Sums of squares for the gap of a 5-state chain with a matrix-product ground state

On an infinite chain with the states |0⟩, |1⟩, |2⟩, |3⟩, |4⟩, Ω has amplitudes ⋯A(s₁)A(s₂)⋯, where
A(0) = [[0,1,0], [0,0,0], [0,0,−1]]
A(1) = [[1,0,0], [1,0,0], [0,0,0]]
A(2) = [[0,0,0], [0,1,0], [0,0,0]]
A(3) = [[0,0,0], [0,0,0], [0,1,0]]
A(4) = [[0,0,1], [0,0,1], [−1,0,0]]
In H = Σhᵢ, each h projects 2 adjacent sites on the kernel of their density matrix in Ω. Bound the bulk gap Δ.

All bounds are rounded outwards (lower ones down, upper ones up). The percentage width comes from the printed bounds, as does the percentage after “at least”, which is rounded down.

The entries of A(s₁)A(s₂) give the 2-site states that occur in Ω:
(1,1): |01⟩ + |11⟩ − |44⟩
(1,2): |02⟩ + |10⟩ + |43⟩
(1,3): |04⟩ + |14⟩ − |40⟩
(2,1): |11⟩ + |21⟩ − |44⟩
(2,2): |10⟩ + |22⟩ + |43⟩
(2,3): |14⟩ + |24⟩ − |40⟩
(3,1): |04⟩ + |31⟩ − |41⟩
(3,2): −|03⟩ + |32⟩ − |40⟩
(3,3): |00⟩ + |34⟩ − |44⟩
They span 9 of 25 dimensions. Products of length 2 span all 3×3 matrices and 3 sites have exactly 9 zero-energy states. So on any longer stretch those differ only by their end indices, and Ω is the infinite chain's only one. The range of h, split into the parts P that it does not mix, is the orthogonal complement, spanned by these orthogonal vectors (squared norms in brackets):
P₁: φ₁ = |12⟩ (1); φ₂ = |13⟩ (1); φ₃ = |20⟩ (1); φ₄ = |23⟩ (1); φ₅ = |30⟩ (1); φ₆ = |33⟩ (1); φ₇ = |42⟩ (1)
P₂: φ₈ = |00⟩ − |34⟩ (2); φ₉ = |01⟩ − |11⟩ + |21⟩ (3); φ₁₀ = 3|00⟩ + 2|01⟩ + 4|11⟩ + 2|21⟩ + 3|34⟩ + 6|44⟩ (78)
P₃: φ₁₁ = |10⟩ − |43⟩ (2); φ₁₂ = 2|02⟩ − |10⟩ + 2|22⟩ − |43⟩ (10)
P₄: φ₁₃ = |03⟩ + |32⟩ (2); φ₁₄ = |31⟩ + |41⟩ (2); φ₁₅ = |03⟩ − 2|14⟩ − |32⟩ − 2|40⟩ (10); φ₁₆ = 2|03⟩ − 10|04⟩ + 6|14⟩ − 10|24⟩ + 5|31⟩ − 2|32⟩ − 4|40⟩ − 5|41⟩ (310)

The transfer map E(X) = ΣA(s)XA(s)ᵀ is [[1,0,0,1,1], [1,0,0,0,1], [1,0,0,0,1], [1,0,0,1,1], [1,0,0,1,1]] on X₁₁,X₁₂,X₂₁,X₂₂,X₃₃ and [[0,−1,−1,0], [0,0,−1,0], [−1,0,0,−1], [−1,0,0,0]] on X₁₃,X₂₃,X₃₁,X₃₂. From x⁴(x − 3)(x² + x − 1)(x² − x + 1) = 0 its top eigenvalue is λ = 3, with left eigenvector L = diag(1, 1, 1) and right R = [[3,2,0], [2,3,0], [0,0,3]]. The next in modulus is −1.62, so the correlation length is 1.62.

Upper bound. Superpose, with phases zˣ = e^(ikx), the states in which site x has B in place of A, where B(0) = e₁₃ + e₂₃ − 2e₃₁, B(1) = 0, B(2) = 0, B(3) = −e₁₂ − e₂₂, B(4) = 3e₁₁ + 3e₂₁ in matrix units eᵢⱼ. A term of H feels only the copies with B under it, and each φ with N ≠ 0 contributes:
φ | N = ⟨φ|BA + zAB⟩ | tr(N†LNR)/‖φ‖²
φ₂ | −ze₁₂ − ze₂₂ | 6
φ₃ | ze₂₃ | 3
φ₄ | −ze₂₂ | 3
φ₅ | ze₃₃ | 3
φ₆ | −ze₃₂ | 3
φ₈ | ze₁₃ − ze₃₁ − 2e₃₂ | 9 + 4 cos k
φ₉ | −2e₃₁ | 4
φ₁₀ | (12+3z)e₁₃ + 12e₂₃ + (−4−3z)e₃₁ − 6e₃₂ | 15 + (60/13) cos k
φ₁₁ | ze₁₃ + ze₂₃ − ze₃₂ | 9/2
φ₁₂ | −ze₁₃ − ze₂₃ − ze₃₂ | 9/10
φ₁₃ | −ze₁₂ | 3/2
φ₁₄ | 2e₁₁ + 2e₂₁ | 12
φ₁₅ | −2ze₁₁ + (−4−z)e₁₂ − 2ze₂₁ − 4e₂₂ + 2ze₃₃ | 143/10 + (44/5) cos k
φ₁₆ | (−10−4z)e₁₁ + (−8−2z)e₁₂ + (−10−4z)e₂₁ − 8e₂₂ + (20+4z)e₃₃ | 1506/155 + (696/155) cos k
The sum 13782/155 + (8828/403) cos k, over λ²tr(LR) = 81, is the energy per site: 0.8273 at k = π. Copies 0,1,2,3 sites apart overlap by 26/9, −47/81, 124/243, −287/729, and the Fourier sum of all overlaps is the squared norm per site, 256/39. So Δ ≤ 0.127. The single mode Σₓe^(ikx)(Oₓ − ⟨O⟩)Ω with O = |4⟩⟨1| and k = π gives 0.360. Optimizing B on 1, 2, 3 sites (36, 180, 900 parameters, 8 s) gives Δ ≤ 0.121, 0.115, 0.114 at k = π.

Lower bounds. Let εₘ be the least nonzero level of m consecutive terms with open ends. Terms more than 1 apart commute, so their products are ≥ 0, and ‖h‖ ≤ 1. Squaring the block and adding its translates, as Knabe did, then gives Δ ≥ (mεₘ − 1)/(m − 1), which no length below makes positive. More flexibly, a semidefinite program makes Σᵢⱼhᵢhⱼ/(m − |i − j|) − γΣhᵢ/m + Y⊗1 − 1⊗Y ≥ 0 on the block, where Y acts on the excited states of m − 1 terms, within each class of strings that they connect. Over all translates Y cancels and only distant products are missing, so H² ≥ γH and Δ ≥ γ.
m | largest matrix | εₘ ≥ | unknowns in Y | γ | seconds
2 | 58 | 0.1241 | 26 | fails (≈ −0.23) | 0.1
3 | 308 | 0.1747 | 2872 | 0.102 | 14

What mattered at m = 3. Each version of that inequality is limited by a worst block state (uncertified), whose products at distance 0, 1, … add up to about the best γ, in units of its energy. With Y = 0 it has 35, 52, 13% of its energy on successive terms, whereas Y forces equal shares.
version | % of its energy in the leading parts of h | products by distance | γ
Y = 0 | P₂: 32, P₄: 29, P₁: 28, P₃: 11 | 1.000, −1.248, 0.037 | none
no products beyond distance 1 | P₁: 34, P₄: 31, P₂: 23, P₃: 12 | 1.0000, −0.9954 | 0.00459
full | P₄: 34, P₁: 31, P₂: 23, P₃: 12 | 1.000, −0.935, 0.037 | 0.102
The best trial state puts 31, 23, 12, 34% of its energy in P₁, P₂, P₃, P₄.

So 0.102 ≤ Δ ≤ 0.114, a width of 11% of the upper bound. The level ε₃ exceeds Δ by at least 53%. A ring of 6 sites has gap 0.115 (uncertified), but these bounds are for the infinite chain.